Periodic minorants for the fluxonium potential 2φ² + cos φ + 0.5 cos 2φ

A Josephson junction shunted by an inductor, at half a flux quantum, has H = 4n² + V in units of its charging energy, with V = 2φ² + cos φ + 0.5 cos 2φ. Here n = −i d/dφ, and φ runs over the whole line. Bound the two lowest levels, E₀ and E₁.

Bounds, including those on π² and E₁ − E₀, are rounded outwards (lower ones down, upper ones up). Gaps come from the printed numbers.

Replacing the cosines by −1.5 leaves an oscillator of frequency √32, so E₀ ≥ 1.32 and E₁ ≥ 6.98. To do better, take a whole number M, put z = cos(φ/M), and keep the first J of the positive terms in φ² = M²[2(1 − z) + (1/3)(1 − z)² + (4/45)(1 − z)³ + …], for |φ| ≤ πM. Neumann cuts at ±πM only lower the levels, so in each parity the lesser of the inner level and the least V outside is a lower bound. With M = 2, V > 76.9 outside, as π² > 9.8, and J = 1 gives V ≥ 4z⁴ − 2z² − 16z + 15.5 inside. The inner problem's lowest even and odd states ψ have the sign of a factor G, so μₜ = ∫zᵗGψ dφ are moments of a positive measure (Handy and Bessis). Write (H − E)Gh(z) = GR, with primes for d/dz. Then ∫GRψ dφ = 0 is their recursion.
For E₀, with G = 1 and μ₀ = 1:
  R = (z² − 1)h″ + zh′ + (4z⁴ − 2z² − 16z + 15.5 − E)h
  4μₜ₊₄ − 2μₜ₊₂ − 16μₜ₊₁ + [0.5(2t² + 31) − E]μₜ − t(t − 1)μₜ₋₂ = 0
  μ₄ = −3.875 + 0.25E + 4μ₁ + 0.5μ₂
  μ₅ = −4.125μ₁ + 0.25Eμ₁ + 4μ₂ + 0.5μ₃
  μ₆ = (−23 + 2E + 32μ₁ − 74μ₂ + 4Eμ₂ + 64μ₃)/16
At E = 3.2,
  h = z² − 0.3z + 0.26
  h′ = 2z − 0.3
  h″ = 2
  R = 4z⁶ − 1.2z⁵ − 0.96z⁴ − 15.4z³ + 20.58z² − 8.15z + 1.198
R is positive for −1 < z < 1, with minimum 0.052 at z ≈ 0.966. As h > 0 too, the local energy E + R/h exceeds E, and E₀ > 3.2 (Barta).
For E₁, with G = sin(φ/4) and μ₀ = 1:
  R = (z² − 1)h″ + (2z + 1)h′ + (4z⁴ − 2z² − 16z + 15.75 − E)h
  4μₜ₊₄ − 2μₜ₊₂ − 16μₜ₊₁ + [0.25(4t² + 4t + 63) − E]μₜ + tμₜ₋₁ − t(t − 1)μₜ₋₂ = 0
  μ₄ = (−63 + 4E + 64μ₁ + 8μ₂)/16
  μ₅ = (−4 − 71μ₁ + 4Eμ₁ + 64μ₂ + 8μ₃)/16
  μ₆ = (−47 + 4E + 48μ₁ − 166μ₂ + 8Eμ₂ + 128μ₃)/32
At E = 7.9,
  h = z⁴ + 3z³ + 3.3z² + 1.8z + 0.67
  h′ = 4z³ + 9z² + 6.6z + 1.8
  h″ = 12z² + 18z + 6.6
  R = 4z⁸ + 12z⁷ + 11.2z⁶ − 14.8z⁵ − 24.07z⁴ + 7.15z³ + 12.565z² − 4.39z + 0.4595
R is positive for −1 < z < 1, with minimum 0.063 at z ≈ 0.793. Also h > 0, so E₁ > 7.9.

The table has the best bounds found for other M and J too, each with an exactly checked h. Diagonalization guides the choice of M, E and the highest moment, and the times leave out the lower orders run first. The gap is from E₀'s lower bound to its best upper bound, which is given below, relative to E₁ − E₀ ≈ 4.83.

M | J | highest moment in either parity | E₀ ≥ | E₁ ≥ | gap | seconds
2 | 1 | 12 | 3.529 | 8.07 | 0.018 | 0.2
2 | 2 | 16 | 3.6053 | 8.387 | 0.0020 | 0.3
3 | 1 | 16 | 3.577 | 8.28 | 0.0078 | 0.3
3 | 3 | 24 | 3.61468 | 8.4405 | 3.6×10⁻⁵ | 0.7
4 | 4 | 32 | 3.6148516 | 8.441776 | 4.9×10⁻⁷ | 2
5 | 8 | 32 | 3.61485354 | 8.44179553 | 8.7×10⁻⁸ | 2

For M = 3 and J = 3 the potential is 16z⁶ − 24z⁴ + 2.4z³ + 19.8z² − 55.8z + 43.1. Moments up to z⁸, z¹², z¹⁶, z²⁰ and z²⁴ give E₀ ≥ 3.25, 3.562, 3.61426, 3.61467 and 3.61468.

From above, a Gaussian of variance v, and φ times it, have the energies
  1/v + 2v + exp(−0.5v) + 0.5 exp(−2v)
  3/v + 6v + (1 − v) exp(−0.5v) + 0.5(1 − 4v) exp(−2v)

oscillator states of each parity | v | E₀ ≤ | E₁ ≤
1 | 0.7 | 3.657 | 8.476
4 | 0.7 | 3.614865 | 8.441892
12 | 0.7 | 3.61485396 | 8.44179607
45 | 0.3 | 3.61485396 | 8.44179607

So the best bounds put the transition energy E₁ − E₀ in [4.82694157, 4.82694253].